A local energy with a node for a sech-type well in three-dimensional hyperbolic space

(a) A particle in three-dimensional hyperbolic space of curvature −1 has H = −∇² + V with V = −6 sech²r − 20 sech⁴r (ħ²/2m = 1), where r is the distance from a fixed point. E₀ < E₁ < … are its levels among radial states. Bound the excited level E₁.
(b) As in (a), with V = −10 sech²r − 20 sech⁴r.
(c) As in (a), with V = −16 sech²r − 20 sech⁴r.

Bounds are rounded outwards (lower ones down, upper ones up). Gaps and percentages come from the rounded numbers as printed.

(a) Here ∇²ψ = ψ″ + 2ψ′ coth r, with weight sinh²r. Put y = sech²r ∈ (0, 1], so that y′ = −2y tanh r, tanh²r = 1 − y and V = −6y − 20y².

Let ξ = P exp(−∫W dr) have one node. States that vanish at ξ's node form a subspace of codimension one, on which Barta's argument works on each side, so E₁ ≥ inf U with U = Hξ/ξ = V + div W − W² + (2WP′ − ∇²P)/P and div W = W′ + 2W coth r. W is chosen to cancel the pole, and primes mean d/dr.

Take P = y − 13/20 and W = (39/14) tanh r. Then
  2WP′ − ∇²P = 120y²/7 − 78y/7 = (120y/7)(y − 13/20)
  V + div W − W² = −429/196 + 891y/196 − 20y²
  U = −429/196 + 4251y/196 − 20y²
  U + 11/5 = 11/980 + 4251y/196 − 20y² = y(4251/196 − 20y) + 11/980 ≥ 0
so E₁ ≥ −11/5 = −2.2.

Upper bound. The eigenvalues of H on any two-dimensional subspace, its Ritz values, lie above E₀ and E₁ in turn. Take φ = sech²r and the orthogonal χ = (y − 2/5)φ. Matrix elements are taken as (g, Hh) = ∫(g′h′ + Vgh). Averaging over the normalized φ², ⟨yⁿ⁺¹⟩/⟨yⁿ⟩ = 2(n + 1)/(2n + 5), so ⟨y⟩ = 2/5, ⟨y²⟩ = 8/35, ⟨y³⟩ = 16/105 and ⟨y⁴⟩ = 128/1155. Then
  (φ, Hφ) = ⟨4 − 10y − 20y²⟩ = 4 − 4 − 32/7 = −32/7
  (φ, Hχ) = ⟨−8/5 + 12y − 6y² − 20y³⟩ = −8/5 + 24/5 − 48/35 − 64/21 = −128/105
  (χ, Hχ) = ⟨16/25 − 8y + 24y² − 6y³ − 20y⁴⟩ = 16/25 − 16/5 + 192/35 − 32/35 − 512/231 = −1184/5775
  ‖χ‖² = ⟨4/25 − 4y/5 + y²⟩ = 4/25 − 8/25 + 8/35 = 12/175
The Ritz values solve (E + 32/7)(E + 296/99) = 4096/189, so E₀ ≤ −2620/693 − √((548/693)² + 4096/189) < −8.50 and E₁ ≤ −2620/693 + √((548/693)² + 4096/189) < 0.95.

So −2.20 ≤ E₁ ≤ 0.95, a gap of 33% of the spacing E₁ − E₀ (9.57). Numerically (uncertified) E₁ ≈ 0.809. On the same scale the lower bound misses it by 31%, and the upper by 1.5%.

(b) Put y = sech²r ∈ (0, 1], so that y′ = −2y tanh r, tanh²r = 1 − y and V = −10y − 20y².

Take P = y − 2/3 and W = 3 tanh r. Then
  2WP′ − ∇²P = 18y² − 12y = 18y(y − 2/3)
  V + div W − W² = −3 + 2y − 20y²
  U = −3 + 20y − 20y²
  U + 3 = 20y − 20y² = 20y(1 − y) ≥ 0
so E₁ ≥ −3.

Upper bound. Take φ = sech²r and the orthogonal χ = (y − 2/5)φ. Averaging over the normalized φ², ⟨yⁿ⁺¹⟩/⟨yⁿ⟩ = 2(n + 1)/(2n + 5), so ⟨y⟩ = 2/5, ⟨y²⟩ = 8/35, ⟨y³⟩ = 16/105 and ⟨y⁴⟩ = 128/1155. Then
  (φ, Hφ) = ⟨4 − 14y − 20y²⟩ = 4 − 28/5 − 32/7 = −216/35
  (φ, Hχ) = ⟨−8/5 + 68y/5 − 10y² − 20y³⟩ = −8/5 + 136/25 − 16/7 − 64/21 = −112/75
  (χ, Hχ) = ⟨16/25 − 216y/25 + 136y²/5 − 10y³ − 20y⁴⟩ = 16/25 − 432/125 + 1088/175 − 32/21 − 512/231 = −3264/9625
  ‖χ‖² = ⟨4/25 − 4y/5 + y²⟩ = 4/25 − 8/25 + 8/35 = 12/175
The Ritz values solve (E + 216/35)(E + 272/55) = 21952/675, so E₀ ≤ −428/77 − √((236/385)² + 21952/675) < −11.29 and E₁ ≤ −428/77 + √((236/385)² + 21952/675) < 0.18.

So −3.00 ≤ E₁ ≤ 0.18, a gap of 27% of the spacing E₁ − E₀ (11.7). Numerically (uncertified) E₁ ≈ −0.021. On the same scale the lower bound misses it by 25%, and the upper by 1.7%.

(c) Put y = sech²r ∈ (0, 1], so that y′ = −2y tanh r, tanh²r = 1 − y and V = −16y − 20y².

Take P = y − 7/10 and W = (7/2) tanh r. Then
  2WP′ − ∇²P = 20y² − 14y = 20y(y − 7/10)
  V + div W − W² = −21/4 − y/4 − 20y²
  U = −21/4 + 79y/4 − 20y²
  U + 11/2 = 1/4 + 79y/4 − 20y² = (1 − y)(1/4 + 20y) ≥ 0
so E₁ ≥ −11/2 = −5.5.

Upper bound. Take φ = sech³r and the orthogonal χ = (y − 4/7)φ. Averaging over the normalized φ², ⟨yⁿ⁺¹⟩/⟨yⁿ⟩ = 2(n + 2)/(2n + 7), so ⟨y⟩ = 4/7, ⟨y²⟩ = 8/21, ⟨y³⟩ = 64/231 and ⟨y⁴⟩ = 640/3003. Then
  (φ, Hφ) = ⟨9 − 25y − 20y²⟩ = 9 − 100/7 − 160/21 = −271/21
  (φ, Hχ) = ⟨−36/7 + 205y/7 − 137y²/7 − 20y³⟩ = −36/7 + 820/49 − 1096/147 − 1280/231 = −2272/1617
  (χ, Hχ) = ⟨144/49 − 1240y/49 + 2641y²/49 − 127y³/7 − 20y⁴⟩ = 144/49 − 4960/343 + 21128/1029 − 8128/1617 − 12800/3003 = −40952/147147
  ‖χ‖² = ⟨16/49 − 8y/7 + y²⟩ = 16/49 − 32/49 + 8/21 = 8/147
The Ritz values solve (E + 271/21)(E + 5119/1001) = 645248/17787, so E₀ ≤ −3865/429 − √((11698/3003)² + 645248/17787) < −16.18 and E₁ ≤ −3865/429 + √((11698/3003)² + 645248/17787) < −1.83.

So −5.50 ≤ E₁ ≤ −1.83, a gap of 25% of the spacing E₁ − E₀ (14.4). Numerically (uncertified) E₁ ≈ −1.945. On the same scale the lower bound misses it by 25%, and the upper by 0.80%.